Delsarte–Yudin bounds for 58 particles on the sphere S² with the Hertzian repulsion max(0, 1 − r/1.1)^(5/2)

N = 58 classical particles lie on the unit sphere in ℝ³, and r is the chord between two. The energy E sums max(0, 1 − r/1.1)^(5/2) over all 1653 pairs, and E₀ is its minimum. Particles may coincide.

Bounds are rounded outwards (lower ones down, upper ones up). Gaps and the slack on the trial come from the printed bounds.

Write max(0, 1 − r/1.1)^(5/2) as f(t), with t = x·y = 1 − r²/2. The zonal polynomials of S² are P₁ = t, P₂ = (3t² − 1)/2, P₃ = (5t³ − 3t)/2, P₄ = (35t⁴ − 30t² + 3)/8, P₅ = (63t⁵ − 70t³ + 15t)/8, … By the addition theorem, each structure factor S_k = 1 + (1/29) Σ_pairs P_k(t) is a sum of squares. For h = Σ c_k P_k,
E = 1682 c₀ − 29 h(1) + Σ_pairs (f − h) + 29 Σ_(k≥1) c_k S_k,
so E₀ ≥ 1682 c₀ − 29 h(1) if h ≤ f and c₁, c₂, … ≥ 0. Numerically f = 0.0384 + 0.104 P₁ + 0.139 P₂ + 0.141 P₃ + 0.117 P₄ + 0.0844 P₅ + 0.0560 P₆ + 0.0381 P₇ + 0.0294 P₈ + … No coefficient with 1 ≤ k ≤ 20 is below −10⁻⁵.

Linear programs find h, and interval arithmetic proves h ≤ f. The dual optimum (uncertified) gives a particle w partners at each contact point t, and its first negative S_k shows the least degree worth trying next. Up to degree 2 nothing beats h = 0 noticeably.
degree | t (w) with w ≥ 0.01 | f(t) | lower bound | next S_k ≤ −0.002 (k ≤ 30) | seconds
3 | −0.585 (28.5), 0.548 (28.5) | 0, 0.007 | 5.6 | S₄ = −20 | 0.04
4 | −1 (6.3), −0.304 (29.1), 0.658 (21.5) | 0, 0, 0.031 | 19.1 | S₅ = −22 | 0.1
5 | −0.779 (15.8), −0.021 (25.2), 0.739 (16) | 0, 0, 0.069 | 32.1 | S₆ = −16 | 0.1
7 | −0.871 (9.4), −0.392 (17.1), 0.172 (12.5), 0.464 (8.9), 0.834 (9.1) | 0, 0, 0, 0.001, 0.156 | 41.31 | S₈ = −9.9 | 0.05
9 | −0.909 (6.6), −0.555 (13.4), −0.034 (16), 0.489 (13.6), 0.858 (7.4) | 0, 0, 0, 0.002, 0.191 | 41.759 | S₁₀ = −10 | 0.06
12 | −1 (1), …, 0.162 (11.8), 0.528 (8.7), 0.715 (3.5), 0.881 (5.3) | 0, …, 0, 0.005, 0.055, 0.231 | 42.407 | S₁₅ = −5.9 | 0.07
30 | −1 (0.95), …, 0.51 (3.5), 0.627 (6.9), 0.747 (0.24), 0.877 (5.8) | 0, …, 0.003, 0.021, 0.074, 0.223 | 42.4565 | – | 0.2

The best of 300 descents has, numerically, the point group D2, 15 kinds of site and the Delaunay coordinations 5 (×12), 6 (×46), with t from −1 to 0.900. Its S_k start 0, 5.5×10⁻⁵, 5.6×10⁻⁵, 0.00013, 0.00033, 0.00082, 0.00026, 0.0045. Its verified energy gives 42.4565 ≤ E₀ ≤ 42.5150. Random positions average 63.50, so the correlation energy (the amount that the upper bound saves) is 20.99. Relative to the correlation energy, the gap is 176% at degree 3, 112% at 4, 50% at 5, 5.7% at 7, 3.6% at 9, 0.51% at 12 and 0.28% at 30.

A short certificate is exactly
h = 0.034607 + 0.09294 P₁ + 0.12316 P₂ + 0.12062 P₃ + 0.0938 P₄ + 0.05864 P₅ + 0.02895 P₆ + 0.01098 P₇ + 0.00306 P₈ + 0.00066 P₉,
with h ≤ f proved on 33 subintervals. It has h(1) = 0.567417 against f(1) = 1, so E₀ ≥ 41.753. Its slack on the trial is 0.762. From unrounded values, the S_k supply 0.4% of that. The table shares out the rest, assigning the trial's pairs to the nearest local minimum of f − h.
t | P₁, P₂, P₃, P₄, P₅, P₆, P₇, P₈, P₉ | f | h | pairs | share of slack
−0.909 | −0.909, 0.739, −0.514, 0.263, −0.02, −0.187, 0.332, −0.403, 0.396 | 0 | −0.000007 | 209 | 1.4%
−0.557 | −0.557, −0.035, 0.403, −0.367, 0.045, 0.26, −0.308, 0.094, 0.174 | 0 | −0.000002 | 362 | 1.5%
−0.036 | −0.036, −0.498, 0.054, 0.37, −0.067, −0.304, 0.078, 0.261, −0.087 | 0 | −0.000001 | 482 | 10.3%
0.489 | 0.489, −0.141, −0.441, −0.272, 0.114, 0.328, 0.201, −0.103, −0.274 | 0.001865 | 0.001858 | 392 | 48.0%
0.858 | 0.858, 0.604, 0.292, −0.015, −0.256, −0.391, −0.403, −0.307, −0.139 | 0.190825 | 0.190824 | 208 | 38.4%

The same h gives E₀ ≥ 0.0173035N² − 0.2837085N for every N.
N | lower | upper
56 | 38.376 | 38.995
57 | 40.047 | 40.734
58 | 41.753 | 42.5150
59 | 43.494 | 44.332
60 | 45.270 | 46.175